Gap of a frustration-free condensate with 4 modes

N bosons with annihilators a, b, c, d have the Hamiltonian H/N, where H = B₁†B₁ + 2B₂†B₂ + 2B₃†B₃ + B₄†B₄ + B₅†B₅ + B₆†B₆ + B₇†B₇ and
B₁ = a² − ac
B₂ = a² − c²
B₃ = ab − ad
B₄ = ac − ad
B₅ = ac − bd
B₆ = b² − d²
B₇ = bd − d²
Bound the least nonzero level Δ as N → ∞.

All bounds are rounded outwards (lower ones down, upper ones up). The percentage width comes from the printed bounds.

H is a sum of positive terms hᵢⱼ, one for each pair of particles. On monomials in the creation operators it acts by differentiation, and is an integer matrix. Two particles: H = [[6,0,−1,0,0,0,−4,0], [0,2,0,−2,0,0,0,0], [−2,0,3,−1,0,−1,0,0], [0,−2,−1,3,0,0,0,0], [0,0,0,0,2,0,0,−2], [0,0,−1,0,0,2,0,−2], [−4,0,0,0,0,0,4,0], [0,0,0,0,−2,−1,0,4]] on a²,ab,ac,ad,b²,bd,c²,d²; and H = 0 on any other pair. So a pair term has norm at most 9.333.

Upper bounds. A condensate φ on which every B vanishes has zero energy. Move one boson to an eigenvector of the weighted sum of ∇B∇Bᵀ/|φ|². That state is an eigenstate of H/N up to an error of order 1/√N, so each nonzero eigenvalue x is at least Δ. For example, by amplitudes a:b:c:d,
1:1:1:1 has [[10,−1,−8,−1], [−1,8,−1,−6], [−8,−1,11,−2], [−1,−6,−2,9]]/4, x(16x³ − 152x² + 432x − 331) = 0, so Δ ≤ 1.2287.

Lower bounds. H² sums products of pair terms that coincide (≥ 0), share one particle (T) or are disjoint (R ≥ 0). If T + tR ≥ κH for n particles and some fixed t, averaging over the n-subsets of N particles gives T + tR(n − 3)/(N − 3) ≥ κH(N − 2)/(n − 2). For large N the left side is at most H², so Δ ≥ κ/(n − 2).

Lower bounds on Δ as n grows. Knabe's version uses only the n-particle gap ε and the pair term's norm, and the other columns are κ/(n − 2):
n | largest matrix | gap ε of H ≥ | Knabe (ε − 9.333)/(n − 2) | t = 0 | t = 1 | t = 100 | seconds
3 | 20 | 0.3196 | none | fails (≈ −3.3) | fails (≈ −3.3) | fails (≈ −3.3) | 0.02
4 | 35 | 1.137 | none | fails (≈ −1.2) | fails (≈ −0.44) | 0.356 | 0.03
5 | 56 | 2.284 | none | fails (≈ −0.39) | 0.128 | 1.196 | 0.04
7 | 120 | 5.581 | none | fails (≈ −0.051) | 0.766 | 1.2192 | 0.07
10 | 286 | 10.58 | 0.155 | 0.224 | 0.975 | 1.2238 | 0.3

So 1.2238 ≤ Δ ≤ 1.2287, a width of 0.40% of the upper bound. A worst state (uncertified) at n = 10, t = 100 has mean composition 25:26:25:24%, against 25:25:25:25% for the best condensate above.